A donor with three different masses

The masses along x, y and z are 1, 5/3 and 4. In effective atomic units H = ½p_x² + 0.3p_y² + 0.125p_z² − 1/r. Enclose E, the lowest level with odd parity under x → −x, odd parity under y → −y and even parity under z → −z, in the 3D continuum.

Bounds are rounded outwards (lower ones down, upper ones up). Gaps and percentages come from the printed numbers.

Lowering every inverse mass to 0.25 leaves a Coulomb level with n = 3, so E ≥ −1/(2·0.25·3²) ≥ −0.22223. The kinetic energy contains 0.125(p_x² + p_y² + p_z²), 0.175(p_x² + p_y²) and 0.2p_x². Each can take part of the charge, as a Coulomb problem in 3, 2 and 1 dimensions with n ≥ 3, 5/2 and 1. Shares in the ratio 2.25 : 2.1875 : 0.4 give E ≥ −1/9.675 ≥ −0.10336. From above, the trial function r² e^(−λr) with nℓ, abs(m) = 3d, 2 has ⟨H⟩ = (101/280)λ² − (1/3)λ, and λ = 0.46 gives E ≤ −0.07700.

To prove E ≥ ε, show that H − ε has no negative eigenvalue. For a share t of the kinetic energy, write H − ε = [t(p² + λ²)/2 − 1/r] + W. The bracket is diagonal in the Sturmians, which are Coulomb functions with the common exponent λ and ⟨1/r⟩ = 1. Its entries are tλn − 1, with n = radial nodes + ℓ + 1, so only the first few are negative. W is a sum of squares ‖Xψ‖². Projecting each Xψ on a few Sturmians can only lower it, and leaves a finite matrix (Bazley–Fox).

Take t = 0.25, λ = 0.86 and ε = −0.09246, so that W = 0.375p_x² + 0.175p_y² + 0.00001. Drop the last term, which is positive. Let c₁ to c₅ be ψ's coefficients on (nℓ, abs(m)) = (3d, 2), (4d, 2), (5d, 2), (5g, 4), (5g, 2). The bracket is nonnegative on all others, and on these it gives
  −0.355c₁² − 0.14c₂² + 0.075c₃² + 0.075c₄² + 0.075c₅².
Projected on n ≤ 4, the term in p_x² adds
  0.3870(c₁ + (√6/12)c₂ − (√21/42)c₃ − (5/8)c₄ + (5√7/56)c₅)²
  + 0.2419(c₂ + (√14/7)c₃ + (√6/12)c₄ − (√42/84)c₅)²
  + 0.1613(c₃)²
  + 0.1613(c₄)²
  + 0.1613(c₅)².
The term in p_y² adds
  0.1806(c₁ + (√6/12)c₂ − (√21/42)c₃ + (5/8)c₄ + (5√7/56)c₅)²
  + 0.1129(c₂ + (√14/7)c₃ − (√6/12)c₄ − (√42/84)c₅)²
  + 0.07525(c₃)²
  + 0.07525(c₄)²
  + 0.07525(c₅)².
The sum has the diagonal 0.213, 0.238, 0.420, 0.548, 0.345. Eliminating c₅ down to c₁ gives the pivots 0.345, 0.545, 0.416, 0.163, 0.019. With no negative pivots, E ≥ −0.09246.

Now every square is projected on n ≤ N + 1 and ℓ ≤ max ℓ + 1. The upper bound is Rayleigh–Ritz's on n ≤ N, with its own λ, and both are checked in interval arithmetic.
N | max ℓ | functions | λ | t | lower | upper | gap/binding | seconds, given λ
3 | 2 | 1 | 0.85 | 0.25 | −0.0909 | −0.0769 | 0.17 | 0.04
4 | 3 | 2 | 0.65 | 0.24 | −0.0853 | −0.0770 | 0.10 | 0.03
5 | 4 | 5 | 0.75 | 0.25 | −0.08153 | −0.08061 | 0.011 | 0.03
7 | 6 | 14 | 0.75 | 0.25 | −0.081052 | −0.080963 | 0.0011 | 0.04
9 | 8 | 30 | 0.75 | 0.24 | −0.0810249 | −0.0810162 | 1.1e-4 | 0.03
12 | 11 | 70 | 0.75 | 0.24 | −0.08102062 | −0.08101958 | 1.3e-5 | 0.05
16 | 12 | 154 | 1 | 0.16 | −0.081020021 | −0.081019977 | 5.4e-7 | 0.08
The binding energy obeys 0.081019977 ≤ −E ≤ 0.081020021, and relative gaps use its lower end. The earlier lower bounds fall short of the best upper one by 174% (heaviest mass), 28% (split charge) and 14% (the worked projection).

At N = 12 and ε = −0.08102062, W = 0.38p_x² + 0.18p_y² + 0.005p_z² + 0.01352062. Without the term in p_x², the bound is −0.150; without p_y², the bound is −0.114; without p_z², the bound is −0.08134.

Keeping only the lowest angular momenta, at N = 12 and the same λ, with t searched afresh:
max ℓ | its weight in ψ at N = 16 (uncertified) | lower | upper
2 | 0.9386 | −0.0891 | −0.0770
4 | 0.0579 | −0.08132 | −0.08066
6 | 0.0033 | −0.081037 | −0.080991
8 | 1.9e-4 | −0.0810217 | −0.0810176

The best Ritz function's moments (uncertified), with the first trial's in brackets, are ⟨1/r⟩ ≈ 0.162 (0.153), ⟨x²⟩ ≈ 32.3 (28.4), ⟨y²⟩ ≈ 23.3 (28.4), ⟨z²⟩ ≈ 4.48 (9.45), ⟨p_x²⟩ ≈ 0.0806 (0.0907), ⟨p_y²⟩ ≈ 0.110 (0.0907) and ⟨p_z²⟩ ≈ 0.0616 (0.0302).

Other levels, bounded the same way:
sector | level | lower | upper | level − E ≥ | ≤
even in x, even in y, even in z | 1 | −0.899439 | −0.899342 | −0.818420 | −0.818321
even in x, even in y, odd in z | 1 | −0.299222 | −0.299217 | −0.218203 | −0.218196
even in x, odd in y, even in z | 1 | −0.216464 | −0.216462 | −0.135445 | −0.135441

Varying the mass along z:
mass along z | binding at least | at most
1.2 | 0.070192 | 0.070195
2.8 | 0.078133 | 0.078136
4 | 0.081019 | 0.081021
5.6 | 0.083492 | 0.083493